The equation of state of the ionic Hubbard model on the martini lattice

Spin-½ electrons move on an infinite two-dimensional lattice with sites A, B, C and D in each cell. Each cell's bonds, with the far end's cell offset in brackets, are of two types:
  α (spokes): A–B, C–A(1,0), D–A(0,1)
  β (triangles): B–C, B–D, C–D
Each site has three bonds.

  H = −Σ_bonds t T_ij + Σ_sites [U d_i + ε n_i],

with T_ij = Σ_σ (c†_iσ c_jσ + h.c.), n_i = n_i↑ + n_i↓ and d_i = n_i↑ n_i↓. Here t = 1 and U = 12; ε = 1 on A; ε = −1 on B, C and D. Let e(n) be the ground-state energy per site at n electrons per site. What do bounds on it prove about the chemical potential, the charge gap at n = 5/4 and phase separation?

Bounds are rounded outwards (lower ones down, upper ones up), and the lines' intercepts down. Percentages come from the printed numbers.

Lower bounds come from Anderson's argument. In a symmetry-averaged state equivalent terms have equal means, so one cell of H − μ Σ n_i has the same mean as any cluster operator h with the same total coefficient for each type of term. That mean is at least the lowest level of h over all particle numbers. The equivalent sites are B ~ C ~ D. The coefficients are optimized on the sites A00 B00 C00 D00, and then on B01 C01 D01 B10 C10 D10 A11 B11, there with T_ij and S_i·S_j allowed on further pairs (S_i the spin at i), in 9 s a point. Sites are named by position, so B10 is site B of cell (1,0). Upper bounds are from mean-field states or strips in matrix-product states of bond dimension up to 64. The gap between the two is given relative to the energy that the upper bound gains over uncorrelated sites, filled at random so as to minimize just the on-site terms.

At n = 5/4, with sites numbered from 1 as listed, the coefficients on four sites, at μ = 11.03, round to
  h = −3 T_12 − 2.01(T_23 + T_24)/2 − 0.99 T_34 + 12 d_1 + 32.07 d_2 + 3.93(d_3 + d_4)/2 − 10.03 n_1 − 32.17 n_2 − 3.92(n_3 + n_4)/2.
With 0, 1, 2, … electrons the lowest levels are about 0.00, −32.64, −44.34, −47.61, −49.968, −50.011, −49.48, −48.48, −44.24. The proved minimum gives e ≥ [−50.0107 + 11.03 × 5]/4 ≥ 1.284.

The table's other lower bounds, including all those on 8 sites, come from separate certificates that are not shown. Unless stated otherwise, what follows uses the better lower bound in each row. Each certificate holds at every density, as a line of slope μ below e(n).
n | lower bound, 4 sites | lower bound, 8 sites | upper bound | uncorrelated sites | gap | the better bound's line
1/4 | −0.912 | −0.849 | −0.813 | −0.250 | 6.4% | −0.175 − 2.696n
1/2 | −1.488 | −1.324 | −1.277 | −0.500 | 6.0% | −0.6 − 1.449n
3/4 | −1.417 | −1.313 | −1.171 | −0.750 | 34% | −2.101 + 1.05n
1 | −0.965 | −0.802 | −0.751 | −0.500 | 20% | −6.701 + 5.899n
5/4 | 1.284 | 1.514 | 1.587 | 2.250 | 11% | −11.371 + 10.308n
3/2 | 4.220 | 4.345 | 4.455 | 5.000 | 20% | −13.268 + 11.742n
7/4 | 7.424 | 7.452 | 7.471 | 7.750 | 6.8% | −15.304 + 13.003n
Exactly, e(0) = 0 and e(2) = 11.

Since e is convex, its slopes on either side of n lie between those of any chords to a lower and a higher density. The best chords give:
  n = 1/4: μ ≥ (−0.849 − 0)/0.25 ≥ −3.40 and μ ≤ (−1.277 + 0.849)/0.25 ≤ −1.71
  n = 1/2: μ ≥ (−1.324 + 0.813)/0.25 ≥ −2.05 and μ ≤ (−1.171 + 1.324)/0.25 ≤ 0.62
  n = 3/4: μ ≥ (−1.313 + 1.277)/0.25 ≥ −0.15 and μ ≤ (−0.751 + 1.313)/0.25 ≤ 2.25
  n = 1: μ ≥ (−0.802 + 1.171)/0.25 ≥ 1.47 and μ ≤ (1.587 + 0.802)/0.25 ≤ 9.56
  n = 5/4: μ ≥ (1.514 + 0.751)/0.25 ≥ 9.06 and μ ≤ (4.455 − 1.514)/0.25 ≤ 11.77
  n = 3/2: μ ≥ (4.345 − 1.587)/0.25 ≥ 11.03 and μ ≤ (7.471 − 4.345)/0.25 ≤ 12.51
  n = 7/4: μ ≥ (7.452 − 4.455)/0.25 ≥ 11.98 and μ ≤ (11 − 7.452)/0.25 ≤ 14.20
The charge gap at n = 5/4, the jump of the slope, is at most 11.77 − 9.06 = 2.71. Chords cannot show that it is positive.

If two densities coexist, e is linear between them. That rules out these pairs, and any that enclose them:
  0 and 1/2: mixed with weights 1/2 and 1/2, they have energy at least −0.662, but e(1/4) ≤ −0.813;
  1/4 and 3/4: mixed with weights 1/2 and 1/2, they have energy at least −1.081, but e(1/2) ≤ −1.277;
  1/2 and 1: mixed with weights 1/2 and 1/2, they have energy at least −1.063, but e(3/4) ≤ −1.171;
  3/4 and 5/4: mixed with weights 1/2 and 1/2, they have energy at least 0.100, but e(1) ≤ −0.751;
  1 and 3/2: mixed with weights 1/2 and 1/2, they have energy at least 1.771, but e(5/4) ≤ 1.587;
  5/4 and 7/4: mixed with weights 1/2 and 1/2, they have energy at least 4.483, but e(3/2) ≤ 4.455;
  3/2 and 2: mixed with weights 1/2 and 1/2, they have energy at least 7.672, but e(7/4) ≤ 7.471.

At a given μ the density minimizes e − μn. A line a + sn and a trial value Φ of e − μn then require a + (s − μ)n ≤ Φ.
  At μ = 0.5 the state with n = 3/4 reaches −1.546, so n ≥ (−1.546 + 0.600)/(−1.449 − 0.5) ≥ 0.48 and n ≤ (−1.546 + 6.701)/(5.899 − 0.5) ≤ 0.96.
  At μ = 3.5 the state with n = 1 reaches −4.251, so n ≥ (−4.251 + 2.101)/(1.05 − 3.5) ≥ 0.87 and n ≤ (−4.251 + 6.701)/(5.899 − 3.5) ≤ 1.03.
  At μ = 6.5 the state with n = 1 reaches −7.251, so n ≥ (−7.251 + 2.101)/(1.05 − 6.5) ≥ 0.94 and n ≤ (−7.251 + 11.371)/(10.308 − 6.5) ≤ 1.09.
  At μ = 10 the state with n = 5/4 reaches −10.913, so n ≥ (−10.913 + 6.701)/(5.899 − 10) ≥ 1.02 and n ≤ (−10.913 + 13.268)/(11.742 − 10) ≤ 1.36.